Building a superpotential for a sum of two powers in four dimensions, one function at a time

In the continuum in four dimensions, H = −∇² + V(r) (ħ = 1, mass ½), with V(r) = √r − 4/r. Bound the lowest level E with ℓ = 0 and with ℓ = 2 by factorizing H. Errors are relative to the kinetic energy.

Bounds are rounded outwards (lower ones down, upper ones up); bounds on L may have an extra margin. Errors come from the printed numbers, unless stated otherwise; those marked "under" are worst cases, rounded up.

For ℓ = 0 and any φ(r), let A = d/dr − 3/(2r) + φ. On reduced radial functions H = A†A + L, where L = V + φ′ + 3φ/r − φ², so E ≥ inf L (Barta), as A†A ≥ 0. If the solution of Au = 0 has a finite norm and energy, it gives the upper bound ⟨L⟩. Maximizing inf L is a convex problem. Of 28 candidate terms, each step adds the one that does best and can be rounded and proved in interval arithmetic, with near ties going to the shorter formula. A few of the others, picked by rank, are compared with it, using unrounded and uncertified optima. The tables give each step's bounds, L at a few radii, and the time to round and prove the lower bound. Errors are measured from the middle of the node count's interval.

1. Alone, a constant leaves an error of 5.4%. Using 1/(5 + r) instead would make it 3.2 times as large, and using e^(−0.2r) instead would make it 3.6 times as large. With φ = 1.5, L = 0.5/r − 2.25 + √r ≥ −0.76, tightest at r ≈ 1.0. Here u = r^(3/2) exp(−1.5r).
2. Adding 1/(5 + r) removes 98% of the error. That gain would be 97% as large with r e^(−0.2r), 92% with r/√(4 + r²) and under 1% with 1/r. With φ = 2.17 − 4.094/(5 + r), L = 2.51/r − 4.7089 + √r − 12.282/(r(5 + r)) + 17.76796/(5 + r) − 12.666836/(5 + r)² ≥ −0.6375, tightest at r ≈ 0.65 and 1.9. Here u = r^(3/2) (5 + r)^(4.094) exp(−2.17r).
3. Adding r e^(−2r) removes 68% of the error. That gain would be 86% as large with r e^(−r²), 36% with r^(1/4) and under 1% with 1/r. With φ = 2.205 − 4.3467/(5 + r) + 0.047r e^(−2r), L = 2.615/r − 4.862025 + √r − 13.0401/(r(5 + r)) + 19.168947/(5 + r) − 14.54710089/(5 + r)² + 0.188e^(−2r) − 0.30127r e^(−2r) + 0.4085898r e^(−2r)/(5 + r) − 0.002209r²e^(−4r) ≥ −0.63606, tightest at r ≈ 0.80 and 2.4.
4. Adding r/(25 + r²) removes 85% of the error. That gain would be 58% as large with r e^(−r²). With φ = 2.37 − 5.162/(5 + r) + 0.03006r e^(−2r) − 0.6941r/(25 + r²), φ′ = 5.162/(5 + r)² + 0.03006(1 − 2r)e^(−2r) + 0.6941(5 + r)(r − 5)/(25 + r²)² and L ≥ −0.635494, tightest at r ≈ 0.35, 1.1 and 2.0.
5. Adding r e^(−4r²) removes 52% of the error. That gain would be 64% as large with r/(0.25 + r²). With φ = 2.401 − 5.319/(5 + r) + 0.029r e^(−2r) − 0.8165r/(25 + r²) + 0.00079r e^(−4r²), φ′ = 5.319/(5 + r)² + 0.029(1 − 2r)e^(−2r) + 0.8165(5 + r)(r − 5)/(25 + r²)² + 0.00079(1 − 8r²)e^(−4r²) and L ≥ −0.635443, tightest at r ≈ 0.29, 0.84 and 1.7.

A validated node count gives −0.63539547 < E < −0.63539546, with a kinetic energy near 2.29.
step | lower | error | upper | error | L(0.2) | L(0.68) | L(1.2) | L(1.9) | L(3) | time
1 | −0.76 | 5.4% | −0.6307 | 0.21% | 0.70 | −0.69 | −0.74 | −0.61 | −0.35 | 20 ms
2 | −0.6375 | 0.092% | −0.6353914 | 0.00018% | −0.5728 | −0.6374 | −0.6363 | −0.6373 | −0.6289 | 50 ms
3 | −0.63606 | 0.029% | −0.63539501 | 0.000020% | −0.63389 | −0.63591 | −0.63538 | −0.63550 | −0.63422 | 0.1 s
4 | −0.635494 | 0.0043% | −0.635395433 | 1.4×10⁻⁶% | −0.63333 | −0.635388 | −0.635490 | −0.635490 | −0.634872 | 0.2 s
5 | −0.635443 | 0.0021% | −0.635395461 | under 4×10⁻⁷% | −0.634536 | −0.635407 | −0.635428 | −0.635439 | −0.635420 | 0.3 s

Refitting without one term multiplies the final unrounded error by 90 (a constant), 40 (1/(5 + r)), 20 (r e^(−2r)), 8.1 (r/(25 + r²)) and 2.1 (r e^(−4r²)). At step 5 the dual optimum (uncertified), the lowest-energy distribution that these terms can't rule out, puts probabilities 0.058, 0.435, 0.486 and 0.021 at r ≈ 0.285, 0.839, 1.73 and 3.21. Its ⟨r⟩ ≈ 1.29 and ⟨V⟩ ≈ −2.93 compare with the true 1.30 and −2.93.

For ℓ = 2, L = V + φ′ + 7φ/r − φ².

1. Alone, a constant leaves an error of 8.1%. Using 1/(10 + r) instead would make it 1.9 times as large, and using e^(−0.1r) instead would make it 2.2 times as large. With φ = 1, L = 3/r − 1 + √r ≥ 1.725, tightest at r ≈ 3.3. Here u = r^(7/2) exp(−r).
2. Adding 1/(10 + r) removes 99% of the error. That gain would be 97% as large with r/√(100 + r²). With φ = 2.15 − 15.34/(10 + r), L = 11.05/r − 4.6225 + √r − 107.38/(r(10 + r)) + 65.962/(10 + r) − 219.9756/(10 + r)² ≥ 1.81149, tightest at r ≈ 2.3 and 4.7. Here u = r^(7/2) (10 + r)^(15.34) exp(−2.15r).
3. Adding r/(100 + r²) removes 45% of the error. That gain would be 94% as large with r e^(−0.01r²). With φ = 2.35 − 17.36/(10 + r) − 1.601r/(100 + r²), L = 12.45/r − 5.5225 + √r − 121.52/(r(10 + r)) + 81.592/(10 + r) − 12.808/(100 + r²) + 7.5247r/(100 + r²) − 284.0096/(10 + r)² − 55.58672r/((10 + r)(100 + r²)) + 0.638799r²/(100 + r²)² ≥ 1.81181, tightest at r ≈ 2.9 and 5.0.

A validated node count gives 1.81219888 < E < 1.81219889, with a kinetic energy near 1.07.
step | lower | error | upper | error | L(1) | L(2.6) | L(3.7) | L(5) | L(7) | time
1 | 1.725 | 8.1% | 1.827 | 1.4% | 3.000 | 1.766 | 1.734 | 1.836 | 2.074 | 9 ms
2 | 1.81149 | 0.066% | 1.8122017 | 0.00026% | 1.8442 | 1.81167 | 1.81189 | 1.81163 | 1.81843 | 50 ms
3 | 1.81181 | 0.036% | 1.8122001 | 0.00011% | 1.8482 | 1.81187 | 1.81188 | 1.81182 | 1.81279 | 0.1 s

At step 3 the dual optimum (uncertified), the lowest-energy distribution that these terms can't rule out, puts probabilities 0.59 and 0.41 at r ≈ 2.72 and 5.32. Its ⟨r⟩ ≈ 3.79 and ⟨V⟩ ≈ 0.743 compare with the true 3.78 and 0.744.

These factorizations alone put the excitation energy between 2.44720 and 2.44765.